Metropolis dynamics of a binary source with two bits of memory

A doubly infinite stationary sequence of bits continues with a 1 after 00, 01, 10 and 11 with probabilities 1/3, 1/4, 1/2 and 2/3. Each site flips at the rate min(1, new probability/old probability). Bound the generator's gap Δ in equilibrium.

All bounds are rounded outwards (lower ones down, upper ones up), and the certificate's g − Σa is rounded down. The percentage width comes from the printed bounds.

Minus the generator is H = Σhᵢ, where hᵢ flips site i (the dot), and is a projector times the sum g of its two rates:
context | 0 → 1 | 1 → 0 | g
00·00 | 27/64 | 1 | 91/64
00·01 10·00 | 27/32 | 1 | 59/32
00·10 01·00 | 1/6 | 1 | 7/6
00·11 11·00 | 1 | 1 | 2
01·01 10·10 | 1/3 | 1 | 4/3
01·10 | 16/81 | 1 | 97/81
01·11 11·10 | 1 | 27/32 | 59/32
10·01 | 1 | 16/27 | 43/27
10·11 11·01 | 1 | 1/2 | 3/2
11·11 | 1 | 9/64 | 73/64

Path coupling gives Δ ≥ κ if a one-site difference between two copies always heals faster, by κ, than it spreads. It spreads to a neighbour at the difference of that neighbour's two flip rates. The worst contexts, one for each net rate:
context | healing rate | spreading rates at offsets −2,−1,1,2 | net
0101·0101 | 4/3 | 65/81, 0, 2/3, 11/27 | −44/81
0001·0101 | 4/3 | 5/6, 0, 2/3, 11/27 | −31/54
1011·1111 | 73/64 | 1/2, 5/32, 23/64, 45/64 | −37/64
0101·1010 | 97/81 | 65/81, 5/54, 5/54, 65/81 | −16/27
1111·1111 | 73/64 | 45/64, 23/64, 23/64, 45/64 | −63/64
So it fails.

On 2 free sites (in parentheses) between fixed ones, the slowest blocks of H are
00(00,01,10,11)00: [[162,−81,−81,0], [−192,224,0,−32], [−192,0,224,−32], [0,−192,−192,384]]/192, characteristic polynomial x(6x − 7)(192x² − 770x + 735), eigenvalues 0, 7/6, 1.57, 2.44
01(00,01,10,11)10: [[64,−32,−32,0], [−96,192,0,−96], [−96,0,192,−96], [0,−81,−81,162]]/96, characteristic polynomial x(x − 2)(48x² − 209x + 167), eigenvalues 0, 1.05, 2, 3.30
01(00,01,10,11)11 (and 1 more with this spectrum): [[256,−192,−64,0], [−96,288,0,−192], [−192,0,384,−192], [0,−162,−27,189]]/192, characteristic polynomial x(384x³ − 2234x² + 4073x − 2310), eigenvalues 0, 1.14, 1.89, 2.78
11(00,01,10,11)11: [[128,−64,−64,0], [−32,96,0,−64], [−32,0,96,−64], [0,−9,−9,18]]/64, characteristic polynomial x(2x − 3)(64x² − 242x + 173), eigenvalues 0, 0.957, 3/2, 2.82

On 3 free sites, the slowest blocks of H are
01(000,001,010,011,100,101,110,111)10: [[6912,−864,−5184,0,−864,0,0,0], [−5184,12096,0,−5184,0,−1728,0,0], [−3072,0,5120,−1024,0,0,−1024,0], [0,−2592,−5184,12960,0,0,0,−5184], [−5184,0,0,0,12096,−1728,−5184,0], [0,−5184,0,0,−5184,15552,0,−5184], [0,0,−5184,0,−2592,0,12960,−5184], [0,0,0,−4374,0,−729,−4374,9477]]/5184, eigenvalues 0, 0.860, 1.55, (29 − √73)/12, 2.30, …
11(000,001,010,011,100,101,110,111)11: [[5184,−1728,−1728,0,−1728,0,0,0], [−1728,5184,0,−1728,0,−1728,0,0], [−1024,0,4480,−1728,0,0,−1728,0], [0,−864,−1458,4050,0,0,0,−1728], [−1728,0,0,0,5184,−1728,−1728,0], [0,−864,0,0,−864,3456,0,−1728], [0,0,−1458,0,−864,0,4050,−1728], [0,0,0,−243,0,−243,−243,729]]/1728, eigenvalues 0, 0.776, 1.51, 1.89, 2.60, …

A short certificate, checked exactly, is M = 0.5{h₁,h₂} + 0.5{h₂,h₃} + {h₁,h₃} + ΣᵢΣ_P aᵢ(P) g(P) Pᵢ ≥ 0, where h = Σg(P) P, with one projector P for each context:
context | g | a₁, a₂, a₃ | g − Σa
00·00 | 91/64 | 0.3, 0.45, 0.32 | 0.351875
00·01 | 59/32 | 0.85, 0.23, 0.41 | 0.35375
00·10 | 7/6 | 0.1, −0.05, 0.76 | 0.356
00·11 | 2 | 0.1, 0.25, 1.3 | 0.35
01·00 | 7/6 | 0.8, −0.05, 0.06 | 0.356
01·01 | 4/3 | 0.45, 0.2, 0.33 | 0.353
01·10 | 97/81 | 0.52, −0.2, 0.52 | 0.357
01·11 | 59/32 | 0.45, 0, 1.04 | 0.35375
10·00 | 59/32 | 0.42, 0.2, 0.87 | 0.35375
10·01 | 43/27 | 0.4, 0.4, 0.44 | 0.352
10·10 | 4/3 | 0.3, 0.2, 0.48 | 0.353
10·11 | 3/2 | 0.3, 0.45, 0.4 | 0.35
11·00 | 2 | 1.3, 0.2, 0.15 | 0.35
11·01 | 3/2 | 0.4, 0.44, 0.31 | 0.35
11·10 | 59/32 | 1, 0, 0.49 | 0.35375
11·11 | 73/64 | 0.35, 0.1, 0.34 | 0.350625
The anticommutators have total weight 1 at each distance up to 2, as in H², and farther terms commute and have products ≥ 0. So the translates of M add up to at most H² − 0.35H, and Δ ≥ 0.35.

The transfer matrix on 00, 01, 10, 11 is [[8,4,0,0], [0,0,9,3], [6,6,0,0], [0,0,4,8]]/12. From (x − 1)(72x³ − 24x² − 19x + 5) = 0 its top eigenvalue is 1, with left vector (6, 4, 4, 3) and right (1, 1, 1, 1). So P(000) = 4/17, P(001) = 2/17, P(010) = 3/17, P(011) = 1/17, P(100) = 2/17, P(101) = 2/17, P(110) = 1/17, P(111) = 2/17.

Upper bounds. A test function Σₓe^(ikx)uₓ gives Δ ≤ f/S, its Dirichlet form over its variance, per site. Below, [w] is 1 where the string w occurs and 0 elsewhere. For u = [11] at k = 0, f sums probability × rate × |change|² over one direction of each move that contributes: 00(1→0)1 1/34 × 1 × 1; 10(1→0)10 1/102 × 1 × 1; 10(1→0)11 1/51 × 1/2 × 1; 01(1→0)0 1/51 × 1 × 1; 01(1→0)10 2/153 × 1 × 4; 01(1→0)11 4/153 × 27/32 × 4; 11(1→0)00 1/51 × 1 × 1; 11(1→0)01 1/51 × 1/2 × 1; 11(1→0)10 4/153 × 27/32 × 4; 11(1→0)11 8/153 × 9/64 × 4. S is the Fourier sum of the covariances at all distances. The best few distinct bounds from each length of string, with k the best multiple of π/2 or π/3 for each u:
u | mean | covariance at distance 0, 1, … | k | S | f | Δ ≤
[0] | 10/17 | 70/289, 2/289, 19/289 | 0 | 2304/4913 | 131/408 | 0.685
[01] | 4/17 | 52/289, −16/289, 19/578 | π | 64/153 | 57/136 | 513/512
[11] | 3/17 | 42/289, 25/289, 41/867 | 0 | 2688/4913 | 109/306 | 0.652
[010] | 3/17 | 42/289, −9/289, 81/2312 | π | 11/34 | 5/17 | 10/11
[111] | 2/17 | 30/289, 56/867, 100/2601 | 0 | 2022/4913 | 385/1224 | 0.765
[1111] | 4/51 | 188/2601, 40/867, 224/7803, 400/23409 | 0 | 0.3013 | 157/612 | 0.852
Optimizing u on 3, 4, 5, 7, 9 sites (4, 8, 16, 64, 256 parameters, 0.6 s) gives Δ ≤ 0.586, 0.577, 0.569, 0.565, 0.565 at k = 0.

Lower bounds. Let εₘ be the least nonzero level of m consecutive terms with the worst fixed boundary. Terms more than 2 apart commute, so their products are ≥ 0, and ‖h‖ ≤ 2. Squaring the block and adding its translates, as Knabe did, then gives Δ ≥ (mεₘ − 2² × 2)/(m − 2), which no length below makes positive. More flexibly, a semidefinite program makes Σᵢⱼhᵢhⱼ/(m − |i − j|) − γΣhᵢ/m + Y⊗1 − 1⊗Y ≥ 0 on the block, where Y acts on the excited states of m − 1 terms, within each class of strings that they connect. Over all translates Y cancels and only distant products are missing, so H² ≥ γH and Δ ≥ γ.
m | largest matrix | εₘ ≥ | that boundary | unknowns in Y | γ | seconds
3 | 8 | 0.7764 | 11…11 | 96 | 0.376 | 0.09
4 | 16 | 0.6864 | 11…11 | 448 | 0.447 | 0.2
5 | 32 | 0.6284 | 11…11 | 1920 | 0.503 | 2
6 | 64 | 0.5971 | 11…11 | 7936 | 0.532 | 93
7 | 128 | 0.5785 | 11…11 | – | not run | 0.1
8 | 256 | 0.5688 | 11…11 | – | not run | 0.5

What mattered at m = 5. Each version of that inequality is limited by a worst block state (uncertified), whose products at distance 0, 1, … add up to about the best γ, in units of its energy. With Y = 0 it has 17, 16, 34, 16, 17% of its energy on successive terms, whereas Y forces equal shares.
version | % of its energy in the leading contexts | products by distance | γ
Y = 0 | 11·11: 46, 01·11: 12, 11·10: 12, 10·11: 8, the rest: 22 | 1.460, −0.333, −0.922, 0.009, 0.006 | 0.218
no products beyond distance 2 | 11·11: 39, 01·11: 14, 11·10: 14, 10·11: 7, the rest: 26 | 1.485, −0.249, −0.848 | 0.388
full | 11·11: 23, 01·11: 16, 11·10: 16, 10·11: 7, the rest: 38 | 1.560, −0.198, −0.913, 0.029, 0.026 | 0.503

So 0.532 ≤ Δ ≤ 0.565, a width of 5.8% of the upper bound.